A particle in a polyomino of 21 squares

· · A B C · ·
· D E F G H I
J K L M N O ·
P Q R S T U ·

A to U are unit squares. Bound the lowest eigenvalue λ of the continuum −∇² in the lettered region, with ψ = 0 on its walls. How much does λ rise when one square is removed?

Bounds, including those on each rise, are rounded outwards (lower ones down, upper ones up). Gaps and rises come from the printed bounds.

Enlarging the region lowers λ, so the enclosing 7×4 box gives λ ≥ π²(1/49 + 1/16) ≥ 0.8182. Rounding it into a disc of the same area 21 also lowers it (Faber–Krahn), so λ ≥ 2.4048²π/21 ≥ 0.8651. Along a wall-to-wall chord of length ℓ, the kinetic energy is at least π²/ℓ² per unit probability. Summed over the axis-parallel chords through a point, 1/ℓ² is 1/36 + 1/16 = 13/144 in E, F, G, L, M, N, R, S and T; 1/36 + 1/9 = 5/36 in D, H, K, O, Q and U; 1/16 + 1/9 = 25/144 in A, B and C; 1/36 + 1/4 = 5/18 in J and P; 1/36 + 1 = 37/36 in I. So λ ≥ 13π²/144 ≥ 0.8910.

The inscribed 5×3 rectangle DEFGHKLMNOQRSTU gives λ ≤ 34π²/225 ≤ 1.492. A better trial state mixes the normalized ground states of three rectangles, each extended by zero: u₁ on DEFGHKLMNOQRSTU (5×3, level 1.492), u₂ on ABCEFGLMNRST (3×4, level 1.714) and u₃ on JKLMNOPQRSTU (6×2, level 2.742). Where they overlap, (∫uᵢuⱼ, ∫∇uᵢ·∇uⱼ) is (0.807, 0.817) for u₁u₂; (0.770, 1.06) for u₁u₃; (0.492, 0.439) for u₂u₃. These are rounded to the safe side, and ψ = 10u₁ + 7u₂ + u₃ has ∫ψ² ≥ 285.268 and ∫|∇ψ|² ≤ 377.654, so λ ≤ 1.324.

Hersch's method gives each shared edge its own number p, and adds p∫ψ² over that edge to the energy on one side and −p∫ψ² on the other, which changes nothing in total. Each square then separates into intervals with these Robin coefficients at their ends (∞ at walls), and λ is at least the lowest square's level. The table gives each interval's two coefficients and its ground state, with rounded constants and coordinates measured within the square, and adds up the exact levels, each rounded down.

square | x ends: ground state | y ends: ground state | level ≥
A | (∞, −0.29): sin(1.36x) | (−1.24, ∞): sinh(0.869(1−y)) | 1.851 − 0.756 = 1.095
B | (0.29, 0.35): cos(0.779x − 0.36) | (−0.84, ∞): sin(0.682(1−y)) | 0.606 + 0.464 = 1.070
C | (−0.35, ∞): sin(1.31(1−x)) | (−1.2, ∞): sinh(0.790(1−y)) | 1.715 − 0.625 = 1.090
D | (∞, −1.07): sinh(0.461x) | (−0.53, ∞): sin(1.13(1−y)) | −0.213 + 1.284 = 1.071
E | (1.07, −0.24): sin(0.668x + 0.56) | (−0.17, 1.24): sin(0.791(1−y) + 0.57) | 0.445 + 0.626 = 1.071
F | (0.24, 0.31): cos(0.724x − 0.32) | (−0.08, 0.84): cos(0.741y + 0.11) | 0.524 + 0.548 = 1.072
G | (−0.31, 1.26): sin(0.650(1−x) + 0.48) | (−0.14, 1.2): cos(0.807y + 0.17) | 0.421 + 0.651 = 1.072
H | (−1.26, 2.98): sinh(1.15(1−x) + 0.41) | (−0.03, ∞): sin(1.55(1−y)) | −1.332 + 2.407 = 1.075
I | (−2.98, ∞): sinh(2.96(1−x)) | (∞, ∞): sin(πy) | −8.787 + 9.869 = 1.082
J | (∞, −1.7): sinh(1.55x) | (0.59, ∞): sin(1.88(1−y)) | −2.418 + 3.517 = 1.099
K | (1.7, −0.61): sin(0.197x + 0.12) | (0.61, 0.53): cos(1.02y − 0.54) | 0.038 + 1.038 = 1.076
L | (0.61, −0.16): cos(0.553x − 0.83) | (0.72, 0.17): cos(0.878y − 0.69) | 0.305 + 0.770 = 1.075
M | (0.16, 0.25): cos(0.628x − 0.25) | (0.74, 0.08): cos(0.827y − 0.73) | 0.394 + 0.683 = 1.077
N | (−0.25, 0.84): cos(0.563x + 0.42) | (0.75, 0.14): cos(0.871y − 0.71) | 0.316 + 0.757 = 1.073
O | (−0.84, ∞): sin(0.682(1−x)) | (0.74, 0.03): cos(0.790y − 0.75) | 0.464 + 0.624 = 1.088
P | (∞, −1.02): sinh(0.245x) | (∞, −0.59): sin(1.06y) | −0.061 + 1.133 = 1.072
Q | (1.02, −0.51): sinh(0.0934x + 0.092) | (∞, −0.61): sin(1.04y) | −0.009 + 1.082 = 1.073
R | (0.51, −0.13): cos(0.527x − 0.77) | (∞, −0.72): sin(0.891y) | 0.277 + 0.794 = 1.071
S | (0.13, 0.23): cos(0.589x − 0.22) | (∞, −0.74): sin(0.861y) | 0.347 + 0.740 = 1.087
T | (−0.23, 0.88): cos(0.605x + 0.36) | (∞, −0.75): sin(0.845y) | 0.366 + 0.713 = 1.079
U | (−0.88, ∞): sin(0.593(1−x)) | (∞, −0.74): sin(0.861y) | 0.351 + 0.740 = 1.091

Hence λ ≥ 1.070, set by B. Subdividing tightens this. Each row below uses the optimal p on its grid for the lower bound, and Rayleigh–Ritz with piecewise biquadratic functions for the upper one. Graded parts grow as 1:3:5:… from both ends.

parts per side | numbers p | functions | lower | upper | gap/upper | time
1 | 31 | 63 | 1.076 | 1.126 | 4.4% | 9 ms
2 equal | 146 | 293 | 1.095 | 1.121 | 2.3% | 20 ms
4 equal | 628 | 1257 | 1.106 | 1.119 | 1.2% | 70 ms
8 equal | 2600 | 5201 | 1.1124 | 1.1174 | 0.45% | 0.2 s
8 graded | 2600 | 5201 | 1.1143 | 1.1170 | 0.24% | 0.2 s
16 graded | 10576 | 21153 | 1.11612 | 1.11689 | 0.069% | 1.1 s

The certificate's 1.070 closes 79% of the gap between the chords' 0.8910 and the upper bound 1.11689.

Removing a square can only raise λ. The same method encloses the new level, here for seven of the squares, favouring the well-occupied ones, beside the (uncertified) probability that each held before. Rises are measured from [1.11612, 1.11689].

removed | probability | lower | upper | rise
B | 2.8% | 1.371 | 1.373 | 22% to 24%
F | 15% | 2.105 | 2.111 | 88% to 90%
G | 8.2% | 1.597 | 1.601 | 42% to 44%
K | 3.6% | 1.311 | 1.313 | 17% to 18%
L | 13% | 1.766 | 1.771 | 58% to 59%
M | 18% | 2.506 | 2.515 | 124% to 126%
N | 11% | 1.655 | 1.660 | 48% to 49%